Where the heavier nuclei go in HeH₄⁵⁺ as a piece of the body-centred cubic lattice

Sites 1–5 are fixed at (0,3,1), (1,0,0), (1,2,0), (2,1,1) and (3,2,2), in units of 2.2/√3. Arrangement I has He on 1; II has He on 2; III has He on 3; IV has He on 4; V has He on 5. The other sites hold protons. An electron in ℝ³ has H = −½Δ − Σ Zᵢ/rᵢ in atomic units, Zᵢ being the 5 charges and rᵢ its distances to them. How do I, II, III, IV and V rank by the ground energy E, and by E + U with the nuclear repulsion U?

Bounds are rounded outwards (lower ones down, upper ones up). Differences and the percentage come from the printed bounds.

First, each one's point group, its repulsion, and the upper bound from an atomic orbital exp(−Zᵢrᵢ) on the best site:
I (C₁): U = 5/2.2 + 1/√(19.36/3) + 3/√(38.72/3) + 4/√(53.24/3) + 1/4.4 is in [4.67821, 4.67822]. Site 1 feels the potential 1/2.2 + 1/3.59 + 2/4.21 ≈ 1.21, and gives E ≤ −3.20.
II (C₁): U = 5/2.2 + 2/√(19.36/3) + 2/√(38.72/3) + 3/√(53.24/3) + 2/4.4 is in [4.78340, 4.78341]. Site 2 feels the potential 1/2.2 + 1/2.54 + 1/4.21 + 1/4.4 ≈ 1.31, and gives E ≤ −3.31.
III (C₁): U = 6/2.2 + 2/√(19.36/3) + 3/√(38.72/3) + 2/√(53.24/3) + 1/4.4 is in [5.05165, 5.05166]. Site 3 feels the potential 2/2.2 + 1/2.54 + 1/3.59 ≈ 1.58, and gives E ≤ −3.58.
IV (C₁): U = 7/2.2 + 1/√(19.36/3) + 3/√(38.72/3) + 2/√(53.24/3) + 1/4.4 is in [5.11254, 5.11255]. Site 4 feels the potential 3/2.2 + 1/3.59 ≈ 1.64, and gives E ≤ −3.64.
V (C₁): U = 5/2.2 + 1/√(19.36/3) + 3/√(38.72/3) + 3/√(53.24/3) + 2/4.4 is in [4.66810, 4.66811]. Site 5 feels the potential 1/2.2 + 1/3.59 + 1/4.21 + 1/4.4 ≈ 1.20, and gives E ≤ −3.19.

By Lieb's monotonicity theorem, E can't fall if none of the 10 distances shrinks. No matching of equal nuclei does that for any two of I, II, III, IV and V.

Write E = −k²/2. Relative to −½Δ + k²/2, each k/rᵢ has the eigenvalue 1/n on the nth shell of Sturmians (hydrogen orbitals with exponent k) about its site. Raising these to 1/(N+1) past shell N can only strengthen the attraction, and dropping them only weaken it, so finite matrices enclose E (Birman–Schwinger). The table has these enclosures, and how many of the 10 pairs they order.
N | I | II | III | IV | V | by E | by E+U | time
2 | [−5.56, −2.10] | [−5.56, −2.16] | [−5.56, −2.23] | [−5.56, −2.27] | [−5.56, −2.10] | 0 | 0 | 0.1 s
4 | [−3.98, −2.57] | [−4.01, −2.73] | [−4.07, −3.01] | [−4.10, −3.08] | [−3.98, −2.56] | 0 | 0 | 0.2 s
6 | [−3.51, −2.90] | [−3.59, −3.03] | [−3.76, −3.38] | [−3.80, −3.44] | [−3.51, −2.89] | 0 | 0 | 0.8 s
9 | [−3.33, −3.11] | [−3.43, −3.23] | [−3.66, −3.52] | [−3.71, −3.58] | [−3.32, −3.09] | 6 | 0 | 9.2 s

N = 9 leaves open I/II, I/V, II/V, III/IV in E, and I/II, I/III, I/IV, I/V, II/III, II/IV, II/V, III/IV, III/V, IV/V in E + U. The ground state is invariant under its point group, and the same shells give a floor ρ under the second invariant level. So an invariant Gaussian trial function with variance σ² has Temple's E ≥ ⟨H⟩ − σ²/(ρ − ⟨H⟩).
I: 565 functions (18 s) give E ≤ ⟨H⟩ ≤ −3.235070 and σ² ≤ 0.000104; with ρ = −2.59, E(I) ≥ −3.235070 − 0.000104/0.64507 ≥ −3.23524.
II: 565 functions (15 s) give E ≤ ⟨H⟩ ≤ −3.347833 and σ² ≤ 0.000130; with ρ = −2.6, E(II) ≥ −3.347833 − 0.000130/0.747833 ≥ −3.34801.
III: 565 functions (15 s) give E ≤ ⟨H⟩ ≤ −3.600770 and σ² ≤ 0.000132; with ρ = −2.55, E(III) ≥ −3.600770 − 0.000132/1.05077 ≥ −3.60090.
IV: 565 functions (16 s) give E ≤ ⟨H⟩ ≤ −3.656662 and σ² ≤ 0.000155; with ρ = −2.51, E(IV) ≥ −3.656662 − 0.000155/1.146662 ≥ −3.65680.
V: 565 functions (15 s) give E ≤ ⟨H⟩ ≤ −3.225674 and σ² ≤ 0.000104; with ρ = −2.59, E(V) ≥ −3.225674 − 0.000104/0.635674 ≥ −3.22584.

With the best bounds above, the differences in E are III − IV in [0.05576, 0.05603], II − III in [0.25276, 0.25307], I − II in [0.11259, 0.11294] and V − I in [0.00923, 0.00957]. So IV < III < II < I < V. The widest enclosure is 0.041% of the least difference between IV and V, 0.430822. The differences in E + U are V − II in [0.00668, 0.00705], I − V in [0.00053, 0.00089], III − I in [0.00760, 0.00792] and IV − III in [0.00485, 0.00514]. So II < V < I < III < IV. II beats I and II beats V in spite of more repulsion.